Sums of squares for the gap of a 6-state chain with a matrix-product ground state

On an infinite chain with the states |0⟩, |1⟩, |2⟩, |3⟩, |4⟩, |5⟩, Ω has amplitudes ⋯A(s₁)A(s₂)⋯, where
A(0) = [[0,2,0], [0,0,−1], [0,0,0]]
A(1) = [[0,0,0], [1,0,0], [0,1,0]]
A(2) = [[1,0,0], [0,−1,0], [0,0,−2]]
A(3) = [[1,0,0], [0,1,0], [0,0,−1]]
A(4) = [[0,0,0], [0,0,0], [2,0,0]]
A(5) = [[0,0,1], [0,0,0], [0,0,0]]
In H = Σhᵢ, each h projects 2 adjacent sites on the kernel of their density matrix in Ω. Bound the bulk gap Δ.

All bounds are rounded outwards (lower ones down, upper ones up). The percentage width comes from the printed bounds, as does the percentage after “at least”, which is rounded down.

The entries of A(s₁)A(s₂) give the 2-site states that occur in Ω:
(1,1): 2|01⟩ + |22⟩ + |23⟩ + |32⟩ + |33⟩ + 2|54⟩
(1,2): −2|02⟩ + 2|03⟩ + 2|20⟩ + 2|30⟩ + |51⟩
(1,3): −2|00⟩ + |25⟩ + |35⟩ − 2|52⟩ − |53⟩
(2,1): −2|04⟩ + |12⟩ + |13⟩ − |21⟩ + |31⟩
(2,2): −|01⟩ + 2|10⟩ + |22⟩ − |23⟩ − |32⟩ + |33⟩
(2,3): 2|02⟩ + |03⟩ + |15⟩ + |20⟩ − |30⟩
(3,1): |11⟩ − 4|24⟩ − 2|34⟩ + 2|42⟩ + 2|43⟩
(3,2): −|12⟩ + |13⟩ − 2|21⟩ − |31⟩ + 4|40⟩
(3,3): −|10⟩ + 4|22⟩ + 2|23⟩ + 2|32⟩ + |33⟩ + 2|45⟩
They span 9 of 36 dimensions. Products of length 2 span all 3×3 matrices and 3 sites have exactly 9 zero-energy states. So on any longer stretch those differ only by their end indices, and Ω is the infinite chain's only one. The range of h, split into the parts P that it does not mix, is the orthogonal complement, spanned by these vectors:
P₁: |05⟩; |14⟩; |41⟩; |44⟩; |50⟩; |55⟩
P₂: |00⟩ − |52⟩; |25⟩ − |35⟩; |25⟩ + |53⟩; |00⟩ + |35⟩ − |53⟩
P₃: |23⟩ − |32⟩; |10⟩ + |23⟩ − |33⟩; |10⟩ − |22⟩ + |23⟩ + |32⟩ + |33⟩ − |54⟩; 2|01⟩ + |22⟩ − |23⟩ − |45⟩ − 2|54⟩; 2|01⟩ − |23⟩ − |32⟩ + 2|45⟩ − |54⟩
P₄: |03⟩ − |20⟩; |02⟩ − |15⟩ + |30⟩; |03⟩ − 2|15⟩ − |30⟩; |03⟩ − |15⟩ − 2|51⟩
P₅: |12⟩ − |31⟩; |04⟩ + |12⟩ + |13⟩; |04⟩ − 2|21⟩ − |40⟩; |12⟩ − 2|13⟩ + |31⟩ + |40⟩
P₆: |34⟩ + |42⟩; |34⟩ + |43⟩; |24⟩ + |42⟩ + |43⟩; 2|11⟩ + |34⟩

The transfer map E(X) = ΣA(s)XA(s)ᵀ is [[2,4,1], [1,2,1], [4,1,5]] on X₁₁,X₂₂,X₃₃, [[0,−2], [1,1]] on X₁₂,X₂₃ (likewise transposed) and −3 on X₁₃ (likewise transposed). From (x + 3)²(x − 1)²(x − 7)(x² − x + 2)² = 0 its top eigenvalue is λ = 7, with left eigenvector L = diag(1, 1, 1) and right R = diag(3, 2, 7). The next in modulus is −3, so the correlation length is 1.18.

One site has density matrix [[15,0,0,0,0,0], [0,5,0,0,0,0], [0,0,33,15,0,0], [0,0,15,12,0,0], [0,0,0,0,12,0], [0,0,0,0,0,7]]/84. A single mode Σₓe^(ikx)(Oₓ − ⟨O⟩)Ω is orthogonal to Ω, so Δ is at most its energy f/S, where f and S are the Fourier sums over all x of ⟨O₀†HOₓ⟩ and of the connected Cₓ = ⟨O₀†Oₓ⟩. The 9 best distinct bounds from the |s⟩⟨t|, with k the best multiple of π/2 or π/3 for each O:
O | ⟨O⟩ | C₀, C₁, C₂ | f | k | S | Δ ≤
|0⟩⟨1| | 0 | 5/84, −1/147, 1/343 | 0.0757 + 0.00889 cos k | π | 1/12 | 0.802
|0⟩⟨3| | 0 | 1/7, 1/588, −13/1372 | 0.15098 − 0.0066665 cos k | π/2 | 0.16216 | 0.932
|0⟩⟨5| | 0 | 1/12, 0, −1/294 | 0.0662 − (1/231) cos k | π/3 | 701/7996 | 0.731
|2⟩⟨2| | 11/28 | 187/784, 5/112, 11/784 | 0.309 + 0.0124 cos k | 0 | 285/784 | 0.885
|2⟩⟨3| | 5/28 | 87/784, 19/784, 37/5488 | 0.1343 − 0.004177 cos k | 0 | 415/2352 | 0.738
|2⟩⟨4| | 0 | 1/7, −2/49, 6/343 | 0.1405 + 0.001487 cos k | π | 2/7 | 0.487
|2⟩⟨5| | 0 | 1/12, −1/42, 1/98 | 0.089203 + (44/50715) cos k | π | 1/6 | 0.531
|4⟩⟨2| | 0 | 11/28, −2/49, 6/343 | 0.481 + 0.117 cos k | π | 15/28 | 0.680
|4⟩⟨3| | 0 | 1/7, −1/49, 3/343 | 0.1822 + 0.01363 cos k | π | 3/14 | 0.787
Optimizing a plane wave of one tensor B that replaces the A's on 1, 2 sites (45, 270 parameters, 0.2 s) gives Δ ≤ 0.233, 0.213 at k = π.

Lower bounds. Let εₘ be the least nonzero level of m consecutive terms with open ends. Terms more than 1 apart commute, so their products are ≥ 0, and ‖h‖ ≤ 1. Squaring the block and adding its translates, as Knabe did, then gives Δ ≥ (mεₘ − 1)/(m − 1), which no length below makes positive. More flexibly, a semidefinite program makes Σᵢⱼhᵢhⱼ/(m − |i − j|) − γΣhᵢ/m + Y⊗1 − 1⊗Y ≥ 0 on the block, where Y acts on the excited states of m − 1 terms, within each class of strings that they connect. Over all translates Y cancels and only distant products are missing, so H² ≥ γH and Δ ≥ γ.
m | largest matrix | εₘ ≥ | unknowns in Y | γ | seconds
2 | 38 | 0.2501 | 61 | fails (≈ −0.15) | 0.08
3 | 196 | 0.2298 | 2678 | 0.195 | 8

What mattered at m = 3. Each version of that inequality is limited by a worst block state (uncertified), whose products at distance 0, 1, … add up to about the best γ, in units of its energy. With Y = 0 it has 16, 53, 31% of its energy on successive terms, whereas Y forces equal shares.
version | % of its energy in the leading parts of h | products by distance | γ
Y = 0 | P₄: 38, P₁: 20, P₃: 19, P₂: 18, the rest: 5 | 1.000, −1.169, 0.055 | none
no products beyond distance 1 | P₂: 24, P₄: 23, P₁: 21, P₃: 19, the rest: 13 | 1.0000, −0.9841 | 0.0158
full | P₂: 38, P₄: 26, P₁: 23, P₃: 11, the rest: 2 | 1.000, −0.866, 0.061 | 0.195
The best trial state puts 24, 38, 10, 27, 1, <1% of its energy in P₁, P₂, P₃, P₄, P₅, P₆.

So 0.195 ≤ Δ ≤ 0.213, a width of 8.5% of the upper bound. The level ε₃ exceeds Δ by at least 7.8%. A ring of 5 sites has gap 0.309 (uncertified), but these bounds are for the infinite chain.